Raising a lower bound with T1 and T2 operators, a few at a time: one C–N σ bond and one N–H σ bond of oxaziridine with its N–H6 bond stretched to 1.60 Å

Oxaziridine (CH₃NO, SMILES C1NO1), with its N–H6 bond stretched from 1.02 to 1.60 Å. Bond lengths in Å: C–N 1.41. We keep 4 electrons in 4 localized RHF/def2-SVP orbitals, and freeze the other 20. Filled in the mean field: 1 = σ(C–N), 2 = σ(N–H6). Empty: 3 = σ*(N–H6), 4 = σ*(C–N).

Let a_p and b_p remove an up and a down electron from orbital p, and E_pq = a_p†a_q + b_p†b_q. Then H = Σ h_pq E_pq + ½ Σ (pq|rs) (E_pq E_rs − δ_qr E_ps) is defined by these rounded integrals, with h_pq = h_qp and (pq|rs) = (qp|rs) = (rs|pq). Any others are set to zero. That can drop small repulsion integrals, apart from their mean field, which we add to h. With that and the rounding, this H is only a model of the active space. Energies are in millihartree.
h11 = −2415, h22 = −1923, h33 = −1550, h44 = −1394, h12 = −109, h13 = −36, h14 = 234, h23 = −312, h24 = 34, h34 = 37
(11|11) = 748, (11|22) = 427, (11|33) = 420, (11|44) = 654, (22|22) = 558, (22|33) = 540, (22|44) = 394, (33|33) = 560, (33|44) = 392, (44|44) = 637
(12|12) = 23, (13|13) = 19, (14|14) = 167, (23|23) = 180, (24|24) = 15, (34|34) = 16
(11|12) = 9, (11|13) = 2, (11|14) = −57, (11|23) = 148, (11|24) = −22, (22|12) = 26, (22|13) = 20, (22|14) = −95, (22|23) = 37, (22|24) = −2, (22|34) = −4, (33|12) = 18, (33|13) = 14, (33|14) = −102, (33|23) = 18, (44|13) = −2, (44|14) = −15, (44|23) = 135, (44|24) = −17, (44|34) = 5
(12|13) = 20, (12|14) = −13, (12|23) = 7, (12|24) = −13, (12|34) = −16, (13|14) = −6, (13|24) = −13, (13|34) = −16, (14|23) = −61, (14|24) = −8, (14|34) = −5, (23|24) = −5, (23|34) = 6, (24|34) = 14

E₀ is the lowest energy of this finite-basis H for N↑ = 2 up and N↓ = 2 down electrons. Write u_p = a_p†a_p and d_p = b_p†b_p for the occupations. ⟨H⟩ is linear in the moments, the expectation values of normal-ordered products, which make up the reduced density matrices (RDMs). As H is real, we can take the state to be real, so that a product and its adjoint have the same moment. We also average every state over exchanging up and down, so that ⟨d1⟩ = ⟨u1⟩ and so on. Minimizing ⟨H⟩ over all values of the moments that meet a chosen set of necessary conditions is a semidefinite program, and gives a lower bound (the variational 2-RDM method, or bootstrap).

The N-representability conditions that we impose are:
- Sum rules: ⟨(N↑ − 2)X⟩ = ⟨(N↓ − 2)X⟩ = 0, where X is 1, a_p†a_q or b_p†b_q.
- The square O†O has ⟨O†O⟩ ≥ 0 for every real combination O of the operators in a chosen basis, so that their moment matrix ⟨A†B⟩ is positive semidefinite. It has a block for each way of changing N↑ and N↓, up to exchanging them: a†a (with b†b and 1), a†b, aa, ba, a†a†, a†b†, a and a†. Complete blocks give the P (pair), Q (hole pair) and G (particle–hole) conditions.

For a cubic operator O, the three-body terms cancel in the anticommutator {O†, O} = O†O + OO†, which we take as its square. So ⟨{O†, O}⟩ ≥ 0 is one more condition on the same moments (Erdahl). Cubic operators in the basis get blocks of their own, with entries ⟨{A†, B}⟩. The blocks are a†aa (with b†ba) and b†aa, which if complete give the T2 condition, and aaa and baa, which give T1.

This H is small enough to diagonalize, so we do that first. To make a trial state, we take the main kets of the exact lowest state, and optimize and round their amplitudes. This trial state, which we don't normalize, gives an upper bound. In its kets, pq creates the singlet pair a_p†b_q† + a_q†b_p†, and pp creates a_p†b_p†.
ψ = 1000|11 22⟩ − 230|11 33⟩ − 90|22 44⟩ + 23|33 44⟩ − 16|12 34⟩ + 15|14 23⟩ − 12|12 33⟩ + 11|11 34⟩ − 9|22 33⟩ − 8|11 23⟩ − 8|12 44⟩ − 7|11 44⟩ + 4|22 34⟩ + 3|14 22⟩ − 3|24 33⟩ + 2|13 44⟩
Its energy is U ≈ −5770.783, and its correlation energy, counted from its first ket, is 63. The orbitals hold 1.98, 1.90, 0.10 and 0.02 electrons. By the gap we mean U minus the lower bound, and by a gain or loss a rise or fall of the lower bound. We also use E₀ to judge our progress and decide when to stop.

We start with every linear and quadratic operator in the basis. The bound is then −5772.302.

At each step we look for single operators or small groups that would rule out the current minimizer, and shortlist them, mainly by cheap estimates that use ψ. We try each candidate by solving again, and keep the one that raises the bound most per operator. Those that we show or work through are picked afterwards: the winner, and a sample that favours large gains and violations. Choices are made before rounding, and ties or very near ties are broken arbitrarily. Gains, losses and computed bounds follow from the rounded gaps, so a very small gain or loss shows as zero. Moments, matrix entries, weights and other diagnostics are each rounded from unrounded values, so they can disagree in the last digits, or show as zero when small. Numbers are computed in floating point unless they are called proved. Proved bounds are rounded outwards, and the windows between them come from the printed numbers, as do percentages. By the minimizer we mean the optimal moments, taken near their analytic centre if they aren't unique.

In tables, O combines the new operators, and perhaps some already in the basis, so that its square has a negative average at the minimizer.

Steps 1 to 3, showing only what we keep:
step | gap | add | O | ⟨{O†, O}⟩ | in ψ | gain
1 | 1.519 | b1†a4a1, b1†a3a2, b2†a3a1, b3†a4a3 | b1†a4a1 + 0.7 b1†a3a2 − 0.7 b3†a4a3 + 0.1 b2†a3a1 | −0.0030 | 0.00024 | 0.525
2 | 0.994 | b3†a2a1 | b1†a3a2 + 0.9 b1†a4a1 + 0.5 b2†a3a1 − 0.1 b3†a2a1 | −0.00075 | 0.00059 | 0.107
3 | 0.887 | b2†a4a2 | b2†a4a2 − 0.4 b2†a3a1 + 0.06 b3†a2a1 | −0.00082 | 0.00037 | 0.066

The dual solution is a certificate: it writes ⟨H⟩ as the bound plus nonnegative terms, such as weighted squares. A term's slack is its value in ψ, so the slacks add up to the gap and show where the bound, or ψ, falls short. In a tight certificate, an operator's square can therefore have a large weight only if the operator nearly annihilates ψ. A certificate's split into squares isn't unique, so squares that we quote in different places can come from different splits. If a square averages to −v at the minimizer, forcing it up to zero should raise the bound by about kv²/2, where k is its stiffness. A new operator often gains more than that, since it allows other squares too. One extra solve gives the stiffness of every square: 1/k = gᵀ(∇²Φ)⁻¹g, where g is the gradient of that average with respect to the independent moments, and Φ = −μ Σ log det is the interior-point solver's barrier, summed over the blocks and scalar inequalities, at the central path's point with μ = gap/200.

Step 4. The gap is 0.821. We try 26 candidates, and show 11.
Slack in each block or other part of the certificate, leaving out any that rounds to zero: a†a 0.40, a†b 0.08, aa 0.03, ba 0.08, a†a† 0.04, a†b† 0.08, b†aa 0.11.
(a) The minimizer has ⟨a1†b3†b4a2⟩ = 0.0068 (0.0047 in ψ; coefficient −64 in ⟨H⟩, counting every term with this moment). For A = b2†a3a2, B = b1†a4a2 and C = b3†a2a1,
⟨{A†, A}⟩ = ⟨u2⟩ + ⟨u2u3⟩ − ⟨u2d2⟩ − ⟨u2d3⟩ = 0.00057
⟨{A†, B}⟩ = −⟨a1†b3†b4a2⟩ = −0.0068, ⟨{B†, B}⟩ = ⟨u1⟩ − ⟨u1d2⟩ − ⟨u1d4⟩ + ⟨u2u4⟩ = 0.058
⟨{A†, C}⟩ = ⟨a1†b2†b3a3⟩ = 0.013, ⟨{B†, C}⟩ = ⟨a1†b1†b4a3⟩ = 0.00, ⟨{C†, C}⟩ = ⟨u3⟩ + ⟨u1u2⟩ − ⟨u1d3⟩ − ⟨u2d3⟩ = 0.94
So O = A + 0.1B − 0.01C has ⟨{O†, O}⟩ = −0.00038, against 0.00019 in ψ.
Adding b1†a4a2 and b2†a3a2 would give the enlarged matrix the lowest eigenvalue −0.00074, whose eigenvector's square has stiffness 430000, which suggests a gain of 0.12. They gain 0.140, and separately they gain 0.031 and 0.001.
(b) The minimizer has ⟨a2†b4†b2a4⟩ = −0.0011 (−0.0004 in ψ; coefficient 30 in ⟨H⟩). For A = b2†a2a1 and B = b4†a4a1,
⟨{A†, A}⟩ = ⟨u2⟩ + ⟨u1u2⟩ − ⟨u1d2⟩ − ⟨u2d2⟩ = 0.0001
⟨{A†, B}⟩ = −⟨a2†b4†b2a4⟩ = 0.0011, ⟨{B†, B}⟩ = ⟨u4⟩ + ⟨u1u4⟩ − ⟨u1d4⟩ − ⟨u4d4⟩ = 0.0005
So O = A − 0.8B has ⟨{O†, O}⟩ = −0.0013, against 0.00018 in ψ.
Adding b2†a2a1 and b4†a4a1 would give eigenvalue −0.0010 and stiffness 320000, so we expect 0.16. They gain 0.107, and separately they gain 0.022 and 0.016.
(c) The minimizer has ⟨u3d3⟩ = 0.0516 (0.0505 in ψ) and ⟨u3d4⟩ = 0.0024 (0.0018 in ψ). For A = b3†a4a3, B = b4†a3a2 and C = b2†a3a1,
⟨{A†, A}⟩ = ⟨u3⟩ + ⟨u3u4⟩ − ⟨u3d3⟩ − ⟨u3d4⟩ = 0.00047
⟨{A†, B}⟩ = ⟨a2†b3†b4a4⟩ = −0.00055, ⟨{B†, B}⟩ = ⟨u4⟩ + ⟨u2u3⟩ − ⟨u2d4⟩ − ⟨u3d4⟩ = 0.00056
⟨{A†, C}⟩ = ⟨a1†b3†b2a4⟩ = −0.0045, ⟨{B†, C}⟩ = −⟨a1†b4†b2a2⟩ = −0.0001, ⟨{C†, C}⟩ = ⟨u2⟩ + ⟨u1u3⟩ − ⟨u1d2⟩ − ⟨u2d3⟩ = 0.058
So O = A + 0.7B + 0.1C has ⟨{O†, O}⟩ = −0.00036, against 0.00042 in ψ.
Adding b4†a3a2 would give eigenvalue −0.00054 and stiffness 190000, so we expect 0.028. It gains 0.033.
Gains from other candidates: a4†a3a2 and b4†b2a3 → 0.013; b1†a2a1 → 0.009; b2†a3a2 and b4†a4a3 → 0.085; b2†a4a3 → 0.051; b3†a3a1 → 0.010; b3†a4a1 → 0.031; b4†a2a1 → 0.045; b4a3a2 and b2a4a3 → 0.062.
We keep b1†a4a2 and b2†a3a2.

Step 5. The gap is 0.681. We try 23 candidates, and show 9.
(a) The minimizer has ⟨a1†a3†a4a2⟩ = 0.0105 (0.0092 in ψ; coefficient 180 in ⟨H⟩). For A = b2†a4a2, B = b2†a3a2, C = b2†a3a1 and D = b4†a2a1,
⟨{A†, A}⟩ = ⟨u2⟩ + ⟨u2u4⟩ − ⟨u2d2⟩ − ⟨u2d4⟩ = 0.00235
⟨{A†, B}⟩ = ⟨u2a3†a4⟩ − ⟨d2a3†a4⟩ = 0.000040, ⟨{B†, B}⟩ = ⟨u2⟩ + ⟨u2u3⟩ − ⟨u2d2⟩ − ⟨u2d3⟩ = 0.00098
⟨{A†, C}⟩ = ⟨a1†a3†a4a2⟩ = 0.01054, ⟨{B†, C}⟩ = ⟨u3a1†a2⟩ − ⟨d2a1†a2⟩ = 0.00198, ⟨{C†, C}⟩ = ⟨u2⟩ + ⟨u1u3⟩ − ⟨u1d2⟩ − ⟨u2d3⟩ = 0.0583
⟨{A†, D}⟩ = ⟨a1†b2†b4a4⟩ = 0.0089, ⟨{B†, D}⟩ = ⟨a1†b2†b4a3⟩ = 0.0177, ⟨{C†, D}⟩ = −⟨a2†b2†b4a3⟩ = −0.0104, ⟨{D†, D}⟩ = ⟨u4⟩ + ⟨u1u2⟩ − ⟨u1d4⟩ − ⟨u2d4⟩ = 0.94
So O = A + 0.8B − 0.2C − 0.03D has ⟨{O†, O}⟩ = −0.00014, against 0.00017 in ψ.
Adding b4†a2a1 would give eigenvalue −0.00038 and stiffness 770000, so we expect 0.056. It gains 0.103.
(b) The minimizer has ⟨u3d3⟩ = 0.0515 (0.0505 in ψ) and ⟨d3a1†a3⟩ = −0.00039 (−0.00005 in ψ; coefficient 56 in ⟨H⟩). For A = b3†a4a3, B = b3†a4a1 and C = b2†a3a1,
⟨{A†, A}⟩ = ⟨u3⟩ + ⟨u3u4⟩ − ⟨u3d3⟩ − ⟨u3d4⟩ = 0.00045
⟨{A†, B}⟩ = ⟨u4a1†a3⟩ − ⟨d3a1†a3⟩ = 0.00047, ⟨{B†, B}⟩ = ⟨u3⟩ + ⟨u1u4⟩ − ⟨u1d3⟩ − ⟨u3d4⟩ = 0.0006
⟨{A†, C}⟩ = ⟨a1†b3†b2a4⟩ = −0.0047, ⟨{B†, C}⟩ = −⟨a2†b4†b3a3⟩ = 0.0005, ⟨{C†, C}⟩ = ⟨u2⟩ + ⟨u1u3⟩ − ⟨u1d2⟩ − ⟨u2d3⟩ = 0.058
So O = A − 0.6B + 0.1C has ⟨{O†, O}⟩ = −0.00032, against 0.00020 in ψ.
Adding b3†a4a1 would give eigenvalue −0.00056 and stiffness 160000, so we expect 0.025. It gains 0.041.
Gains from other candidates: b1†a3a1 → 0.088; b2†a4a1 → 0.080; b3†a3a2 → 0.010; b3†a4a2 → 0.049; b4†a3a1 → 0.010; b4†a4a3 → 0.028; b1a4a1, b4a3a2 and b2a4a3 → 0.024.
We keep b4†a2a1, which takes two electrons from σ(C–N) and σ(N–H6) and puts one into σ*(C–N). The new certificate has b4†a2a1 in the square of b1†a4a1 − 0.45 b1†a3a2 + 0.22 b2†a3a1 − 0.16 b2†a4a2 + 0.023 b4†a2a1 + …, with weight 486, and its cross terms with b4†a2a1 supply −25 of the coefficient −32 of ⟨a1†b2†b4a4⟩ in ⟨H⟩.

Step 6. The gap is 0.578. We try 22 candidates, and show 8.
Terms with most slack, taking at most one from each block: the square of a2†a3 + b2†b3 − 0.7 u3 + 1.32 + … with weight 163 has 0.20.
(a) The minimizer has ⟨d1a1†a3⟩ = 0.0015 (−0.0001 in ψ; coefficient 8 in ⟨H⟩) and ⟨u3d3⟩ = 0.0512 (0.0505 in ψ). For A = b3†a4a3, B = b3†a4a1 and C = b1†a4a1,
⟨{A†, A}⟩ = ⟨u3⟩ + ⟨u3u4⟩ − ⟨u3d3⟩ − ⟨u3d4⟩ = 0.0004
⟨{A†, B}⟩ = ⟨u4a1†a3⟩ − ⟨d3a1†a3⟩ = 0.00050, ⟨{B†, B}⟩ = ⟨u3⟩ + ⟨u1u4⟩ − ⟨u1d3⟩ − ⟨u3d4⟩ = 0.0004
⟨{A†, C}⟩ = −⟨a1†b3†b1a3⟩ = 0.00044, ⟨{B†, C}⟩ = ⟨a1†a3⟩ − ⟨d1a1†a3⟩ − ⟨d4a1†a3⟩ = −0.00029, ⟨{C†, C}⟩ = ⟨u1⟩ + ⟨u1u4⟩ − ⟨u1d1⟩ − ⟨u1d4⟩ = 0.0007
So O = A − 0.9B − 0.7C has ⟨{O†, O}⟩ = −0.00081, against 0.00035 in ψ.
Adding b3†a4a1 would give eigenvalue −0.00058 and stiffness 140000, so we expect 0.024. It gains 0.041.
(b) The minimizer has ⟨u1d3⟩ = 0.0511 (0.0504 in ψ) and ⟨a1†a3†a4a2⟩ = 0.0107 (0.0092 in ψ; coefficient 180 in ⟨H⟩). For A = b1†a3a1, B = b1†a4a2, C = b4†a2a1 and D = b3†a2a1,
⟨{A†, A}⟩ = ⟨u1⟩ + ⟨u1u3⟩ − ⟨u1d1⟩ − ⟨u1d3⟩ = 0.00236
⟨{A†, B}⟩ = ⟨a1†a3†a4a2⟩ = 0.01075, ⟨{B†, B}⟩ = ⟨u1⟩ − ⟨u1d2⟩ − ⟨u1d4⟩ + ⟨u2u4⟩ = 0.0586
⟨{A†, C}⟩ = −⟨a1†b2†b3a4⟩ = −0.0346, ⟨{B†, C}⟩ = ⟨a1†b1†b4a4⟩ = −0.090, ⟨{C†, C}⟩ = ⟨u4⟩ + ⟨u1u2⟩ − ⟨u1d4⟩ − ⟨u2d4⟩ = 0.94
⟨{A†, D}⟩ = −⟨a1†b2†b3a3⟩ = −0.0113, ⟨{B†, D}⟩ = ⟨a1†b1†b4a3⟩ = 0.004, ⟨{C†, D}⟩ = ⟨a3†a4⟩ − ⟨d1a3†a4⟩ − ⟨d2a3†a4⟩ = 0.00, ⟨{D†, D}⟩ = ⟨u3⟩ + ⟨u1u2⟩ − ⟨u1d3⟩ − ⟨u2d3⟩ = 0.94
So O = A − 0.15B + 0.02C + 0.01D has ⟨{O†, O}⟩ = −0.00016, against 0.00012 in ψ.
Adding b1†a3a1 would give eigenvalue −0.00038 and stiffness 540000, so we expect 0.039. It gains 0.083.
Gains from other candidates: b1†a2a1 → 0.011; b2†a4a3 → 0.052; b4†a4a1 → 0.017; b4†a3a2 → 0.024; b4†a4a3 → 0.059; b4a3a1 and b1a4a3 → 0.040.
We keep b1†a3a1, which takes two electrons from σ(C–N) and σ*(N–H6) and puts one into σ(C–N).

Step 7. The gap is 0.495. We try 22 candidates, and show 8.
add | lowest eigenvector of the enlarged matrix | eigenvalue −v | eigenvector's square in ψ | k | kv²/2 | gain
b2†a4a3 | 0.8 b3†a4a3 − 0.5 b2†a4a2 + 0.3 b2†a3a1 + 0.019 b2†a4a3 + … | −0.00032 | 0.00010 | 820000 | 0.042 | 0.067
b3†a3a1 | 0.5 b1†a4a1 − 0.5 b1†a3a2 + 0.4 b3†a4a3 + 0.2 b3†a3a1 + … | −0.00014 | 0.000095 | 1200000 | 0.012 | 0.027
b3†a4a1 | 0.6 b3†a4a1 − 0.5 b3†a4a3 + 0.4 b1†a3a1 + 0.3 b2†a4a2 + … | −0.00067 | 0.00010 | 130000 | 0.029 | 0.037
b3†a3a2 | 0.5 b1†a3a2 − 0.5 b3†a3a2 − 0.4 b2†a3a2 + 0.4 b1†a3a1 + … | −0.00027 | 0.00016 | 290000 | 0.011 | 0.026
b3†a4a2 | 0.9 b3†a4a3 − 0.4 b2†a4a2 + 0.3 b2†a3a1 + 0.07 b3†a4a2 + … | −0.00028 | 0.000090 | 920000 | 0.036 | 0.062
b4†a3a1 | 0.7 b1†a3a1 + 0.6 b1†a3a2 + 0.3 b1†a4a1 + 0.025 b4†a3a1 + … | −0.000036 | 0.000021 | 15000000 | 0.010 | 0.014
b4†a4a3 | 0.8 b4†a4a3 + 0.6 b2†a3a2 − 0.09 b1†a3a2 + 0.09 b3†a4a3 + … | −0.00046 | 0.000024 | 190000 | 0.020 | 0.027
b4a2a1, b2a4a1 | 0.8 b4a2a1 + 0.6 b2a4a1 | −0.00036 | 0.00010 | 170000 | 0.011 | 0.011
We keep b2†a4a3, which takes two electrons from σ*(N–H6) and σ*(C–N) and puts one into σ(N–H6).

Step 8. The gap is 0.428. We try 23 candidates, and show 7.
Terms with most slack: the square of a1†a4 + b1†b4 − 0.76 a2†a3 − 0.85 + … with weight 177 has 0.15.
(a) The minimizer has ⟨a1†a3⟩ = 0.0026 (−0.0001 in ψ; coefficient −144 in ⟨H⟩). For A = b3†a3a2, B = b2†a3a2, C = b1†a3a2 and D = b1†a4a2,
⟨{A†, A}⟩ = ⟨u3⟩ + ⟨u2u3⟩ − ⟨u2d3⟩ − ⟨u3d3⟩ = 0.00056
⟨{A†, B}⟩ = ⟨a2†a3⟩ − ⟨d2a2†a3⟩ − ⟨d3a2†a3⟩ = −0.00046, ⟨{B†, B}⟩ = ⟨u2⟩ + ⟨u2u3⟩ − ⟨u2d2⟩ − ⟨u2d3⟩ = 0.00075
⟨{A†, C}⟩ = ⟨a1†a3⟩ − ⟨d2a1†a3⟩ − ⟨d3a1†a3⟩ = 0.00035, ⟨{B†, C}⟩ = ⟨a1†a2⟩ − ⟨d2a1†a2⟩ − ⟨d3a1†a2⟩ = −0.00017, ⟨{C†, C}⟩ = ⟨u1⟩ − ⟨u1d2⟩ − ⟨u1d3⟩ + ⟨u2u3⟩ = 0.00035
⟨{A†, D}⟩ = −⟨a1†b3†b4a3⟩ = −0.0002, ⟨{B†, D}⟩ = −⟨a1†b3†b4a2⟩ = −0.0049, ⟨{C†, D}⟩ = −⟨d1a3†a4⟩ + ⟨u2a3†a4⟩ = 0.0019, ⟨{D†, D}⟩ = ⟨u1⟩ − ⟨u1d2⟩ − ⟨u1d4⟩ + ⟨u2u4⟩ = 0.058
So O = A + 0.9B − 0.8C + 0.1D has ⟨{O†, O}⟩ = −0.00040, against 0.00088 in ψ.
Adding b3†a3a2 would give eigenvalue −0.00044 and stiffness 260000, so we expect 0.025. It gains 0.066.
(b) The minimizer has ⟨a2†b4†b2a4⟩ = −0.0009 (−0.0004 in ψ; coefficient 30 in ⟨H⟩). For A = b4a2a1, B = b2a4a1 and C = b3a4a1,
⟨{A†, A}⟩ = 1 − ⟨u1⟩ − ⟨u2⟩ − ⟨u4⟩ + ⟨u1u2⟩ + ⟨u1d4⟩ + ⟨u2d4⟩ = 0.0005
⟨{A†, B}⟩ = ⟨a2†b4†b2a4⟩ = −0.00086, ⟨{B†, B}⟩ = 1 − ⟨u1⟩ − ⟨u2⟩ − ⟨u4⟩ + ⟨u1u4⟩ + ⟨u1d2⟩ + ⟨u2d4⟩ = 0.0007
⟨{A†, C}⟩ = ⟨a2†b4†b3a4⟩ = −0.0001, ⟨{B†, C}⟩ = −⟨a2†a3⟩ + ⟨d1a2†a3⟩ + ⟨d4a2†a3⟩ = −0.0005, ⟨{C†, C}⟩ = 1 − ⟨u1⟩ − ⟨u3⟩ − ⟨u4⟩ + ⟨u1u4⟩ + ⟨u1d3⟩ + ⟨u3d4⟩ = 0.0006
So O = A + B + 0.5C has ⟨{O†, O}⟩ = −0.0010, against 0.00040 in ψ.
Adding b4a2a1, b2a4a1 and b3a4a1 would give eigenvalue −0.00042 and stiffness 180000, so we expect 0.016. They gain 0.013, though none of them helps alone.
Gains from other candidates: b1†a4a3 → 0.004; b2†a2a1 → 0.018; b3†a4a1 → 0.029; b4†a3a1 → 0.016; b4a3a2 and b2a4a3 → 0.008.
We keep b3†a3a2, which takes two electrons from σ(N–H6) and σ*(N–H6) and puts one into σ*(N–H6). The new certificate has b3†a3a2 in the square of b2†a3a2 + 0.49 b3†a3a2 − 0.41 b1†a3a2 − 0.17 b1†a3a1 + …, with weight 252, and its cross terms with b3†a3a2 supply −102 of the coefficient −144 of ⟨a1†a3⟩ in ⟨H⟩.

Step 9. The gap is 0.362. We try 22 candidates.
Slack by part: a†a 0.241, a†b 0.010, ba 0.037, a†b† 0.018, b†aa 0.056.
As a check, we then solve for each operator not yet in block b†aa, with these gains: b1†a2a1 → 0.021; b1†a4a3 → 0.042; b2†a2a1 → 0.009; b2†a4a1 → 0.076; b3†a3a1 → 0.011; b3†a4a1 → 0.036; b3†a4a2 → 0.005; b4†a3a1 → 0.078; b4†a4a1 → 0.028; b4†a3a2 → 0.050; b4†a4a2 → 0.016; b4†a4a3 → 0.025.
The best of these is also the best of our candidates. We keep b4†a3a1, which takes two electrons from σ(C–N) and σ*(N–H6) and puts one into σ*(C–N). The new certificate has b4†a3a1 in the square of b2†a3a2 + 0.85 b3†a3a2 + 0.33 b1†a3a1 + 0.08 b4†a3a1 + …, with weight 257, and its cross terms with b4†a3a1 supply −37 of the coefficient −64 of ⟨a1†b3†b4a2⟩ in ⟨H⟩.

Step 10. The gap is 0.284. We try 23 candidates, and show 8.
Terms with most slack: the square of a1†a4 + b1†b4 − 0.3 a2†a3 + 0.35 + … with weight 369 has 0.11; the square of b2†a3a2 + 0.91 b3†a3a2 − 0.66 b1†a3a2 + 0.56 b1†a3a1 + … with weight 196 has 0.029.
(a) The minimizer has ⟨d1a1†a3⟩ = 0.0017 (−0.0001 in ψ; coefficient 8 in ⟨H⟩). For A = b1†a2a1, B = b1†a3a2 and C = b4†a3a1,
⟨{A†, A}⟩ = ⟨u1⟩ + ⟨u1u2⟩ − ⟨u1d1⟩ − ⟨u1d2⟩ = 0.00036
⟨{A†, B}⟩ = ⟨d1a1†a3⟩ − ⟨u2a1†a3⟩ = 0.00021, ⟨{B†, B}⟩ = ⟨u1⟩ − ⟨u1d2⟩ − ⟨u1d3⟩ + ⟨u2u3⟩ = 0.00028
⟨{A†, C}⟩ = −⟨a1†b3†b2a4⟩ = 0.0048, ⟨{B†, C}⟩ = −⟨a1†b1†b4a2⟩ = −0.0006, ⟨{C†, C}⟩ = ⟨u4⟩ + ⟨u1u3⟩ − ⟨u1d4⟩ − ⟨u3d4⟩ = 0.058
So O = A − 0.6B − 0.1C has ⟨{O†, O}⟩ = −0.00024, against 0.00020 in ψ.
Adding b1†a2a1 would give eigenvalue −0.00047 and stiffness 86000, so we expect 0.009. It gains 0.026.
(b) The minimizer has ⟨u2d4⟩ = 0.00841 (0.00815 in ψ). For A = b2†a4a1, B = b2†a4a2, C = b2†a3a1 and D = b3†a2a1,
⟨{A†, A}⟩ = ⟨u2⟩ + ⟨u1u4⟩ − ⟨u1d2⟩ − ⟨u2d4⟩ = 0.00017
⟨{A†, B}⟩ = ⟨u4a1†a2⟩ − ⟨d2a1†a2⟩ = −0.00051, ⟨{B†, B}⟩ = ⟨u2⟩ + ⟨u2u4⟩ − ⟨u2d2⟩ − ⟨u2d4⟩ = 0.00241
⟨{A†, C}⟩ = ⟨u1a3†a4⟩ − ⟨d2a3†a4⟩ = −0.00179, ⟨{B†, C}⟩ = ⟨a1†a3†a4a2⟩ = 0.00972, ⟨{C†, C}⟩ = ⟨u2⟩ + ⟨u1u3⟩ − ⟨u1d2⟩ − ⟨u2d3⟩ = 0.0579
⟨{A†, D}⟩ = −⟨a2†b2†b4a3⟩ = −0.0097, ⟨{B†, D}⟩ = ⟨a1†b2†b3a4⟩ = 0.0315, ⟨{C†, D}⟩ = −⟨a2†b2†b3a3⟩ = 0.2184, ⟨{D†, D}⟩ = ⟨u3⟩ + ⟨u1u2⟩ − ⟨u1d3⟩ − ⟨u2d3⟩ = 0.938
So O = A + 0.5B − 0.23C + 0.05D has ⟨{O†, O}⟩ = −0.00016, against 0.00019 in ψ.
Adding b2†a4a1 would give eigenvalue −0.00031 and stiffness 700000, so we expect 0.034. It gains 0.056.
Gains from other candidates: a2†a4a1 and b2†b4a1 → 0.001; b3†a4a1 → 0.013; b4†a4a1 → 0.010; b4†a3a2 → 0.045; b4†a4a2 → 0.014; b4a2a1, b2a4a1 and b3a4a1 → 0.008.
We keep b2†a4a1, which takes two electrons from σ(C–N) and σ*(C–N) and puts one into σ(N–H6). To see why b2†a4a1 and b3†a2a1 go together, note that b2†a4a1|11 34⟩ = −b3†a2a1|11 22⟩. These kets have amplitudes 11 and 1000 in ψ, so they cancel in b2†a4a1 + 0.011 b3†a2a1. Its square averages to 0.00014 in ψ, against 0.00025 for b2†a4a1 alone. The new certificate has b2†a4a1 in the square of b2†a4a1 + 0.15 b2†a4a2 − 0.14 b1†a3a2 + 0.03 b3†a2a1 + …, with weight 509.

Step 11. The gap is 0.228. We try 20 candidates, and show 8.
Slack by part: a†a 0.144, a†b 0.009, ba 0.021, a†b† 0.021, b†aa 0.033.
(a) The minimizer has ⟨a2†b4†b2a4⟩ = −0.00072 (−0.00044 in ψ; coefficient 30 in ⟨H⟩). For A = b4a2a1, B = b2a4a1 and C = b3a4a1,
⟨{A†, A}⟩ = 1 − ⟨u1⟩ − ⟨u2⟩ − ⟨u4⟩ + ⟨u1u2⟩ + ⟨u1d4⟩ + ⟨u2d4⟩ = 0.00047
⟨{A†, B}⟩ = ⟨a2†b4†b2a4⟩ = −0.00072, ⟨{B†, B}⟩ = 1 − ⟨u1⟩ − ⟨u2⟩ − ⟨u4⟩ + ⟨u1u4⟩ + ⟨u1d2⟩ + ⟨u2d4⟩ = 0.00077
⟨{A†, C}⟩ = ⟨a2†b4†b3a4⟩ = −0.00026, ⟨{B†, C}⟩ = −⟨a2†a3⟩ + ⟨d1a2†a3⟩ + ⟨d4a2†a3⟩ = −0.00011, ⟨{C†, C}⟩ = 1 − ⟨u1⟩ − ⟨u3⟩ − ⟨u4⟩ + ⟨u1u4⟩ + ⟨u1d3⟩ + ⟨u3d4⟩ = 0.0007
So O = A + 0.8B + 0.4C has ⟨{O†, O}⟩ = −0.00036, against 0.00028 in ψ.
Adding b4a2a1, b2a4a1 and b3a4a1 would give eigenvalue −0.00020 and stiffness 130000, so we expect 0.003. They gain 0.002, though none of them helps alone.
(b) The minimizer has ⟨u1d3⟩ = 0.0509 (0.0504 in ψ) and ⟨u3d3⟩ = 0.05079 (0.05051 in ψ). For A = b3†a4a3, B = b3†a4a1, C = b2†a3a1 and D = b4†a3a1,
⟨{A†, A}⟩ = ⟨u3⟩ + ⟨u3u4⟩ − ⟨u3d3⟩ − ⟨u3d4⟩ = 0.00054
⟨{A†, B}⟩ = ⟨u4a1†a3⟩ − ⟨d3a1†a3⟩ = 0.000258, ⟨{B†, B}⟩ = ⟨u3⟩ + ⟨u1u4⟩ − ⟨u1d3⟩ − ⟨u3d4⟩ = 0.00034
⟨{A†, C}⟩ = ⟨a1†b3†b2a4⟩ = −0.00486, ⟨{B†, C}⟩ = −⟨a2†b4†b3a3⟩ = 0.00008, ⟨{C†, C}⟩ = ⟨u2⟩ + ⟨u1u3⟩ − ⟨u1d2⟩ − ⟨u2d3⟩ = 0.058
⟨{A†, D}⟩ = ⟨a1†b3†b4a4⟩ = 0.0003, ⟨{B†, D}⟩ = −⟨a3†b3†b4a4⟩ = −0.0027, ⟨{C†, D}⟩ = ⟨a2†a4⟩ − ⟨d1a2†a4⟩ − ⟨d3a2†a4⟩ = 0.000, ⟨{D†, D}⟩ = ⟨u4⟩ + ⟨u1u3⟩ − ⟨u1d4⟩ − ⟨u3d4⟩ = 0.058
So O = A − 0.9B + 0.1C − 0.04D has ⟨{O†, O}⟩ = −0.00018, against 0.00020 in ψ.
Adding b3†a4a1 would give eigenvalue −0.00025 and stiffness 160000, so we expect 0.005. It gains 0.025.
Gains from other candidates: b1†a2a1 → 0.007; b4†a4a1 → 0.009; b4†a3a2 → 0.010; b4†a4a2 → 0.011; b4†a4a3 → 0.025; b4a3a2 and b2a4a3 → 0.000.
We keep b3†a4a1, which takes two electrons from σ(C–N) and σ*(C–N) and puts one into σ*(N–H6). Note that (b3†a4a1)†|12 33⟩ = (b2†a4a3)†|11 22⟩. These kets have amplitudes −12 and 1000 in ψ, so they cancel in the adjoint of b3†a4a1 + 0.012 b2†a4a3. Its square averages to 0.00019 in ψ, against 0.00033 for b3†a4a1 alone. The new certificate has b3†a4a1 in the square of b2†a4a1 + 0.93 b2†a3a2 − 0.81 b1†a3a2 − 0.53 b3†a4a1 + …, with weight 285, and its cross terms with b3†a4a1 supply 302 of the coefficient 592 of ⟨d1a2†a3⟩ in ⟨H⟩.

Step 12. The gap is 0.203. We try 19 candidates, and show 9.
Terms with most slack: the square of a1†a4 + b1†b4 − 0.28 a2†a3 + 0.43 + … with weight 386 has 0.11.
(a) The minimizer has ⟨a2†b4†b2a4⟩ = −0.00070 (−0.00044 in ψ; coefficient 30 in ⟨H⟩). For A = b4†a4a3, B = b2†a3a2 and C = b3†a2a1,
⟨{A†, A}⟩ = ⟨u4⟩ + ⟨u3u4⟩ − ⟨u3d4⟩ − ⟨u4d4⟩ = 0.00048
⟨{A†, B}⟩ = ⟨a2†b4†b2a4⟩ = −0.00070, ⟨{B†, B}⟩ = ⟨u2⟩ + ⟨u2u3⟩ − ⟨u2d2⟩ − ⟨u2d3⟩ = 0.00072
⟨{A†, C}⟩ = 0, ⟨{B†, C}⟩ = ⟨a1†b2†b3a3⟩ = 0.011, ⟨{C†, C}⟩ = ⟨u3⟩ + ⟨u1u2⟩ − ⟨u1d3⟩ − ⟨u2d3⟩ = 0.94
So O = A + 0.9B − 0.01C has ⟨{O†, O}⟩ = −0.00030, against 0.000092 in ψ.
Adding b4†a4a3 would give eigenvalue −0.00032 and stiffness 210000, so we expect 0.011. It gains 0.021.
(b) The minimizer has ⟨d1a2†a3⟩ = −0.0061 (−0.0058 in ψ; coefficient 592 in ⟨H⟩). For A = b1†a2a1, B = b2†a3a2, C = b1†a3a1 and D = b4†a3a1,
⟨{A†, A}⟩ = ⟨u1⟩ + ⟨u1u2⟩ − ⟨u1d1⟩ − ⟨u1d2⟩ = 0.00047
⟨{A†, B}⟩ = ⟨a1†b2†b1a3⟩ = −0.00012, ⟨{B†, B}⟩ = ⟨u2⟩ + ⟨u2u3⟩ − ⟨u2d2⟩ − ⟨u2d3⟩ = 0.00072
⟨{A†, C}⟩ = ⟨u1a2†a3⟩ − ⟨d1a2†a3⟩ = 0.00040, ⟨{B†, C}⟩ = −⟨a1†b2†b1a2⟩ = −0.00121, ⟨{C†, C}⟩ = ⟨u1⟩ + ⟨u1u3⟩ − ⟨u1d1⟩ − ⟨u1d3⟩ = 0.00219
⟨{A†, D}⟩ = −⟨a1†b3†b2a4⟩ = 0.00486, ⟨{B†, D}⟩ = −⟨a1†b2†b4a2⟩ = −0.0001, ⟨{C†, D}⟩ = ⟨a1†a4⟩ − ⟨d1a1†a4⟩ − ⟨d3a1†a4⟩ = −0.0008, ⟨{D†, D}⟩ = ⟨u4⟩ + ⟨u1u3⟩ − ⟨u1d4⟩ − ⟨u3d4⟩ = 0.058
So O = A − 0.7B − 0.6C − 0.1D has ⟨{O†, O}⟩ = −0.00022, against 0.00020 in ψ.
Adding b1†a2a1 would give eigenvalue −0.00027 and stiffness 110000, so we expect 0.004. It gains 0.005.
Gains from other candidates: b1†a4a3 → 0.005; b3†a3a1 → 0.008; b4†a4a1 → 0.004; b4a2a1 and b2a4a1 → 0.002; b4a2a1, b2a4a1 and b2a4a2 → 0.002; b4a2a1, b2a4a1 and b3a4a3 → 0.003; b4a3a2 and b2a4a3 → 0.002.
We keep b4†a4a3, which takes two electrons from σ*(N–H6) and σ*(C–N) and puts one into σ*(C–N). Note that b4†a4a3|14 23⟩ = −b4†a2a1|11 22⟩. These kets have amplitudes 15 and 1000 in ψ, so they cancel in b4†a4a3 + 0.015 b4†a2a1. Its square averages to 0.00022 in ψ, against 0.00044 for b4†a4a3 alone. The new certificate has b4†a4a3 in the square of b4†a4a3 − 0.76 b2†a4a1 + 0.43 b1†a4a1 + 0.07 b3†a3a2 + …, with weight 348, and its cross terms with b4†a4a3 supply 51 of the coefficient 56 of ⟨a2†b4†b3a4⟩ in ⟨H⟩.

Step 13. The gap is 0.182. We try 14 candidates, and show 8.
add | eigenvector | −v | in ψ | k | kv²/2 | gain
b1†a2a1 | 0.6 b1†a2a1 − 0.5 b1†a3a1 − 0.5 b1†a3a2 + 0.2 b3†a3a2 + … | −0.00021 | 0.000020 | 99000 | 0.002 | 0.007
b4†a3a2 | 0.6 b2†a3a2 − 0.5 b4†a3a2 + 0.4 b3†a3a2 − 0.3 b1†a3a1 + … | −0.00010 | 0.000018 | 830000 | 0.004 | 0.013
b1†a4a3 | 0.6 b3†a3a2 + 0.5 b3†a4a3 − 0.3 b2†a4a2 − 0.01 b1†a4a3 + … | −0.000050 | 0.0000073 | 4800000 | 0.006 | 0.013
b2†a2a1 | 0.6 b2†a2a1 − 0.4 b2†a4a1 + 0.3 b2†a3a2 + 0.3 b3†a4a1 + … | −0.00015 | 0.000035 | 380000 | 0.004 | 0.011
b3†a3a1 | 0.5 b1†a3a1 − 0.4 b3†a4a3 − 0.4 b3†a4a1 + 0.4 b3†a3a1 + … | −0.00016 | 0.000057 | 480000 | 0.006 | 0.010
b3†a4a2 | 0.6 b3†a4a3 − 0.5 b2†a4a2 + 0.4 b3†a4a1 − 0.1 b3†a4a2 + … | −0.000093 | 0.000045 | 630000 | 0.003 | 0.007
b4†a4a1 | 0.5 b4†a4a1 + 0.5 b2†a4a1 − 0.4 b4†a4a3 + 0.4 b3†a4a1 + … | −0.00012 | 0.000035 | 660000 | 0.005 | 0.008
b4a3a1, b1a4a1, b1a4a3 | 0.8 b1a4a3 + 0.4 b4a3a1 − 0.4 b1a4a1 | −0.000016 | 0.000077 | 500000 | <0.001 | 0.000
We keep b4†a3a2, which takes two electrons from σ(N–H6) and σ*(N–H6) and puts one into σ*(C–N). Since b4†a3a2 takes an electron from the nearly empty σ*(N–H6), and its adjoint takes an electron from the nearly empty σ*(C–N), both nearly annihilate ψ, and its square averages to only 0.0003 there. The new certificate has b4†a3a2 in the square of b1†a3a2 − 0.42 b3†a3a2 + 0.33 b4†a3a2 − 0.32 b2†a3a2 + …, with weight 338, and its cross terms with b4†a3a2 supply −224 of the coefficient −380 of ⟨d2a1†a4⟩ in ⟨H⟩.

Step 14. The gap is 0.169. We try 12 candidates, and show 6.
Slack by part: a†a 0.092, a†b 0.012, ba 0.021, a†b† 0.013, b†aa 0.031.
add | eigenvector | −v | in ψ | k | kv²/2 | gain
b1†a2a1 | 0.6 b1†a2a1 − 0.6 b1†a3a1 − 0.4 b1†a3a2 + 0.2 b3†a4a3 + … | −0.00012 | 0.000015 | 81000 | 0.001 | 0.006
b1†a4a3 | 0.6 b3†a4a3 + 0.4 b4†a3a2 + 0.4 b3†a4a1 − 0.014 b1†a4a3 + … | −0.000075 | 0.0000079 | 3000000 | 0.008 | 0.011
b3†a3a1 | 0.5 b3†a4a3 + 0.4 b3†a4a1 − 0.4 b3†a3a1 − 0.4 b1†a3a1 + … | −0.00013 | 0.000036 | 670000 | 0.006 | 0.009
b3†a4a2 | 0.6 b3†a4a3 − 0.5 b2†a4a2 + 0.5 b3†a4a1 − 0.1 b3†a4a2 + … | −0.00010 | 0.000031 | 570000 | 0.003 | 0.009
b4†a4a1 | 0.6 b3†a4a3 + 0.5 b3†a4a1 + 0.4 b4†a4a1 − 0.4 b4†a4a3 + … | −0.000067 | 0.000013 | 960000 | 0.002 | 0.007
b4†a4a2 | 0.7 b4†a4a3 + 0.4 b4†a3a2 + 0.4 b4†a4a2 + 0.2 b1†a3a2 + … | −0.000072 | 0.000014 | 120000 | <0.001 | 0.004
We keep b1†a4a3, which takes two electrons from σ*(N–H6) and σ*(C–N) and puts one into σ(C–N). Note that (b3†a3a2)†|12 34⟩ = −(b1†a4a3)†|11 22⟩. These kets have amplitudes −16 and 1000 in ψ, so they cancel in the adjoint of b3†a3a2 − 0.016 b1†a4a3. Its square averages to 0.00036 in ψ, against 0.00061 for b3†a3a2 alone.

Step 15. The gap is 0.158. We try 13 candidates, and show 7.
add | eigenvector | −v | in ψ | k | kv²/2 | gain
b1†a2a1 | 0.7 b1†a2a1 − 0.6 b1†a3a1 − 0.4 b1†a3a2 + 0.08 b1†a4a2 + … | −0.00020 | 0.000014 | 63000 | 0.001 | 0.005
b2†a2a1 | 0.6 b2†a2a1 + 0.4 b3†a4a3 + 0.3 b2†a3a2 − 0.3 b2†a4a2 + … | −0.00010 | 0.000015 | 360000 | 0.002 | 0.006
b3†a3a1 | 0.4 b3†a3a1 − 0.4 b3†a4a3 + 0.4 b1†a3a1 + 0.3 b2†a4a2 + … | −0.00016 | 0.000038 | 520000 | 0.007 | 0.007
b3†a3a1, b4†a4a2 | 0.6 b4†a4a2 + 0.5 b4†a4a3 − 0.4 b3†a3a1 − 0.3 b3†a3a2 + … | −0.00025 | 0.000016 | 100000 | 0.003 | 0.011
b3†a4a2 | 0.5 b3†a4a3 − 0.5 b2†a4a2 − 0.4 b4†a3a2 − 0.2 b3†a4a2 + … | −0.00013 | 0.000037 | 490000 | 0.004 | 0.007
b4†a4a2 | 0.7 b4†a4a2 + 0.6 b4†a4a3 + 0.3 b1†a3a2 − 0.2 b3†a3a2 + … | −0.00017 | 0.000030 | 72000 | 0.001 | 0.002
b4a3a1, b1a4a1, b1a4a3 | 0.8 b1a4a3 + 0.4 b4a3a1 − 0.4 b1a4a1 | −0.000027 | 0.000081 | 550000 | <0.001 | 0.000
We keep b3†a3a1, which takes two electrons from σ(C–N) and σ*(N–H6) and puts one into σ*(N–H6).

Step 16. The gap is 0.151. We try 6 candidates.
add | eigenvector | −v | in ψ | k | kv²/2 | gain
b1†a2a1 | 0.6 b1†a2a1 − 0.5 b3†a3a2 − 0.3 b4†a3a2 − 0.3 b1†a3a2 + … | −0.000027 | 0.000011 | 210000 | <0.001 | 0.005
b2†a2a1 | 0.7 b2†a2a1 − 0.4 b2†a4a2 + 0.3 b4†a4a3 + 0.3 b3†a4a3 + … | −0.000073 | 0.000012 | 350000 | 0.001 | 0.004
b3†a4a2 | 0.5 b3†a4a3 + 0.5 b3†a3a1 + 0.3 b4†a4a3 − 0.3 b3†a4a2 + … | −0.000088 | 0.000019 | 370000 | 0.001 | 0.003
b4†a4a1 | 0.7 b4†a4a1 + 0.4 b3†a3a1 + 0.4 b2†a4a2 − 0.3 b1†a3a1 + … | −0.000047 | 0.0000062 | 530000 | 0.001 | 0.003
b4†a4a2 | 0.7 b4†a4a2 − 0.6 b1†a3a2 − 0.3 b4†a3a2 − 0.2 b2†a4a2 + … | −0.000037 | 0.000011 | 3100000 | 0.002 | 0.004
b4a3a1, b3a4a1, b1a4a3 | 0.6 b1a4a3 + 0.6 b4a3a1 − 0.6 b3a4a1 | −0.000012 | <0.0000001 | 540000 | <0.001 | 0.000
We keep b1†a2a1, which takes two electrons from σ(C–N) and σ(N–H6) and puts one into σ(C–N). The new certificate has b1†a2a1 in the square of b3†a3a2 − 0.76 b1†a2a1 + 0.53 b2†a3a2 − 0.17 b1†a4a1 + …, with weight 197, and its cross terms with b1†a2a1 supply −51 of the coefficient −88 of ⟨d1a2†a4⟩ in ⟨H⟩.

Step 17. The gap is 0.146. We try 8 candidates, and show 5.
Terms with most slack: the square of a1†a4 + b1†b4 − 0.38 a2†a3 − 0.38 b2†b3 + … with weight 267 has 0.085.
add | eigenvector | −v | in ψ | k | kv²/2 | gain
b2†a2a1 | 0.7 b2†a2a1 − 0.3 b2†a4a2 + 0.3 b1†a2a1 + 0.2 b1†a4a1 + … | −0.000062 | 0.0000094 | 1300000 | 0.002 | 0.009
b2†a2a1, b4†a4a1 | 0.6 b2†a2a1 − 0.5 b4†a4a1 − 0.4 b2†a4a2 + 0.2 b1†a4a1 + … | −0.000095 | 0.0000088 | 610000 | 0.003 | 0.017
b3†a4a2 | 0.5 b3†a4a3 + 0.5 b3†a3a1 − 0.3 b1†a4a1 − 0.2 b3†a4a2 + … | −0.000061 | 0.000014 | 730000 | 0.001 | 0.002
b4†a4a1 | 0.7 b4†a4a1 + 0.4 b3†a3a1 + 0.3 b2†a4a2 − 0.3 b3†a4a3 + … | −0.000056 | 0.0000050 | 410000 | 0.001 | 0.004
b4†a4a2 | 0.7 b4†a4a2 − 0.5 b1†a3a2 − 0.3 b4†a3a2 + 0.2 b3†a3a2 + … | −0.000019 | 0.0000077 | 1200000 | <0.001 | 0.002
We keep b2†a2a1, which takes two electrons from σ(C–N) and σ(N–H6) and puts one into σ(N–H6).

Step 18. The gap is 0.137. We try 4 candidates, and show 3.
add | eigenvector | −v | in ψ | k | kv²/2 | gain
b3†a4a2 | 0.6 b2†a2a1 + 0.4 b1†a2a1 − 0.4 b3†a3a2 + 0.1 b3†a4a2 + … | −0.0000087 | 0.0000051 | 58000000 | 0.002 | 0.004
b4†a4a1 | 0.8 b4†a4a1 − 0.4 b2†a2a1 + 0.3 b3†a3a1 − 0.2 b1†a2a1 + … | −0.000030 | 0.0000016 | 820000 | <0.001 | 0.008
b4†a4a2 | 0.7 b4†a4a2 + 0.5 b2†a2a1 + 0.4 b1†a3a2 + 0.2 b3†a3a2 + … | −0.000016 | 0.0000067 | 1400000 | <0.001 | 0.005
We keep b4†a4a1, which takes two electrons from σ(C–N) and σ*(C–N) and puts one into σ*(C–N). The new certificate has b4†a4a1 in the square of b2†a2a1 + 0.7 b1†a2a1 − 0.69 b4†a4a1 − 0.18 b3†a4a3 + …, with weight 239, and its cross terms with b4†a4a1 supply −59 of the coefficient −64 of ⟨a1†b3†b4a3⟩ in ⟨H⟩.

Steps 19 and 20, showing only what we keep:
step | gap | add | O | ⟨{O†, O}⟩ | in ψ | gain
19 | 0.129 | b4†a4a2 | (no short one found with round coefficients and a sizeable violation) | – | – | 0.002
20 | 0.127 | b3†a4a2 | (no short one found with round coefficients and a sizeable violation) | – | – | 0.002

At step 19 we also tried adding many operators at once and pruning them, but got no better small group. With 24 operators added, the bound is −5770.908 and the gap is 0.125. We stop here, because we find no single operator or small group that rules out the minimizer. Adding many operators at once and pruning them gives no useful small group either.

To judge what completing one block would gain, we can add up kv²/2 over the negative eigenvectors that it would have at the last minimizer:
block | lowest eigenvalue | Σ kv²/2 | gain
a†aa | −0.00047 | 0.074 | 0.102
aaa | 0 | 0 | 0.000
baa | 0 | 0 | 0.000
Completing every cubic block would leave a gap of 0.023.

The sum-of-squares certificate for the conditions that we chose, rounded to rational numbers and verified in exact arithmetic, proves E₀ ≥ −5770.909. These are some of its main squares:
weight | operator | slack
491 | a2†b2† + 0.23 a3†b3† + 0.17 a1†b2† + 0.17 a2†b1† + … | 0.009
263 | b1†b4 + 0.88 a1†a4 − 0.37 b2†b3 − 0.32 a2†a3 + … | 0.070
177 | b3a3 + 0.23 b2a2 + 0.18 b4a3 + 0.18 b3a4 + … | 0.006
577 | b1†a3a1 + 0.36 b3†a4a3 − 0.35 b2†a4a2 + 0.35 b4†a4a2 + … | 0.009
271 | b2†a3a2 + 0.51 b3†a3a2 − 0.5 b3†a4a3 − 0.44 b4†a4a3 + … | 0.001
245 | b2†a2a1 − 0.72 b3†a4a1 + 0.63 b1†a2a1 − 0.6 b4†a3a2 + … | 0.005
Since b3†a4a1 takes an electron from the nearly empty σ*(C–N), and its adjoint puts an electron into the nearly full σ(C–N), both nearly annihilate ψ, and its square averages to only 0.0003 there.

With the trial state, we have proved −5770.909 ≤ E₀ ≤ −5770.783, a window of 0.126, or 0.20% of ψ's correlation energy. Our earlier diagonalization gave E₀ ≈ −5770.804, so the lower bound is off by 0.105 and the upper by 0.021.